The magnetization curve of a spin-½ Heisenberg branched chain with four sites and two pendant spins per cell

Each cell n ∈ ℤ has spins aₙ, bₙ, cₙ and dₙ of length ½ (ħ = 1), and

H = H₀ − h Sᶻ_total, with H₀ = Σₙ [2 (aₙ·bₙ + bₙ·cₙ) + bₙ·dₙ + dₙ·bₙ₊₁].

Bound M, the ground state's Sᶻ per cell, for h ≥ 0.

Bounds on energies, M and h are rounded outwards (lower ones down, upper ones up). Widths come from the printed bounds.

Let e(h) be the ground-state energy per cell. At h = 3.2, the translates of

K = 2 a₂·b₂ + 0.7 b₁·c₁ + 1.3 b₂·c₂ + 0.9 b₁·d₁ + 0.1 b₂·d₂ + d₁·b₂ − 3.2 aᶻ₂ − 0.9 bᶻ₁ − 2.3 bᶻ₂ − 1.3 cᶻ₁ − 1.9 cᶻ₂ − 3.2 dᶻ₁

add up to H. The lowest sectors of K begin at −5.520 for total Sᶻ = ½ (35 states), −5.5512 for 3/2 (21), −5.492 for 5/2 (7) and −4.9 for 7/2 (1). So e(3.2) ≥ −5.5512.

Below, L ≤ e comes in the same way from clusters of up to ten spins, with the best added operator that cancels between translates. These are separate certificates, which are not printed, and L(3.2) = −5.5413 improves on the bound from K. A matrix-product state with ⟨H₀⟩ ≤ ε and magnetization m (both rounded safely) gives e ≤ U = ε − hm, rounded up. Reversing all spins shows that M ≥ 0 for h > 0. A ground state at h is a trial state at h′, so (h′ − h)M ≤ U(h) − L(h′), and the best h′ on each side gives the last column. A cluster certificate proves M = 2 for h > 4.001.

h | ε | m | U | L | proved M
0 | −2.34119 | 1 | −2.34119 | −2.34158 | within ±1.01
0.4 | −2.34119 | 1 | −2.74119 | −2.74144 | 0.9990 to 1.0001
0.8 | −2.34119 | 1 | −3.14119 | −3.14139 | 0.99951 to 1.00005
1.2 | −2.34119 | 1 | −3.54119 | −3.54136 | 0.99968 to 1.00006
1.6 | −2.34119 | 1 | −3.94119 | −3.94134 | 0.99979 to 1.00007
2 | −2.34119 | 1 | −4.34119 | −4.34132 | 0.99984 to 1.00010
2.4 | −2.34119 | 1 | −4.74119 | −4.74131 | 0.99987 to 1.00014
2.8 | −2.34119 | 1 | −5.14119 | −5.1413 | 0.99990 to 1.00028
3.2 | −2.34119 | 1 | −5.54119 | −5.5413 | 0.99991 to 1.00058
3.6 | −2.34119 | 1 | −5.94119 | −5.94142 | 0.99 to 1.40
4 | 1.50001 | 2 | −6.49999 | −6.50001 | 1.39 to 2
4.4 | 1.5 | 2 | −7.3 | −7.3 | 2

The trial energy −2.34119 − h exceeds L(0) by at most 0.00039 and L(3.2) by at most 0.00011, so 1 − 0.00039/h ≤ M ≤ 1 + 0.00011/(3.2 − h) in between. For 0.9 ≤ h ≤ 2.7, this keeps M within 0.99956 to 1.00022, where 1 is 1/2 of saturation. The trial state at h = 0 has, averaged over n, ⟨aᶻₙ⟩ = 0.402, ⟨bᶻₙ⟩ = −0.275, ⟨cᶻₙ⟩ = 0.402, ⟨dᶻₙ⟩ = 0.471, ⟨aₙ·bₙ⟩ = −0.462, ⟨bₙ·cₙ⟩ = −0.462, ⟨bₙ·dₙ⟩ = −0.247 and ⟨dₙ·bₙ₊₁⟩ = −0.247.

At h = 2, the rows 0.4 and 3.2 give (−2.74144 + 4.34119)/1.6 ≤ M ≤ (−4.34119 + 5.5413)/1.2. That interval depends on the cluster (a run of sites in the order a₁, b₁, c₁, d₁, a₂, …) as follows. The row b₁…d₂ beats the −5.5512 of K on the same cluster, because K has only simple weights and no other added operator.

best of up to three clusters of each length, by the sum of both L | L(0.4) | L(3.2) | M(2) | width, as a part of saturation | time
d₁…d₂ | −2.759 | −5.649 | 0.98 to 1.09 | 5.5% | 0.09 s
c₁…d₂ | −2.7448 | −5.601 | 0.997 to 1.050 | 2.7% | 0.1 s
b₁…d₂ | −2.7446 | −5.5439 | 0.9978 to 1.0023 | 0.23% | 0.3 s
a₁…d₂ | −2.7435 | −5.5435 | 0.9985 to 1.0020 | 0.18% | 0.5 s
b₁…b₃ | −2.7423 | −5.54203 | 0.9993 to 1.0007 | 0.070% | 1 s
first table (up to 10 spins) | −2.74144 | −5.5413 | 0.99984 to 1.00010 | 0.013% | 8 s

The rounded table can't prove an exactly flat plateau, but it limits how wide one can be. A state of magnetization M has ⟨H₀⟩ ≥ L + hM for every row of the first table. To be a ground state it must lie at or below every trial energy, which is possible only between the fields listed here for chosen values of M.

M | ⟨H₀⟩ ≥ | lowest h | highest h
0 | −2.34158 | 0 | (−2.34119 + 2.34158)/1 ≤ 0.01
1 | −2.3413 | 0 | (1.5 + 2.3413)/(2 − 1) ≤ 3.85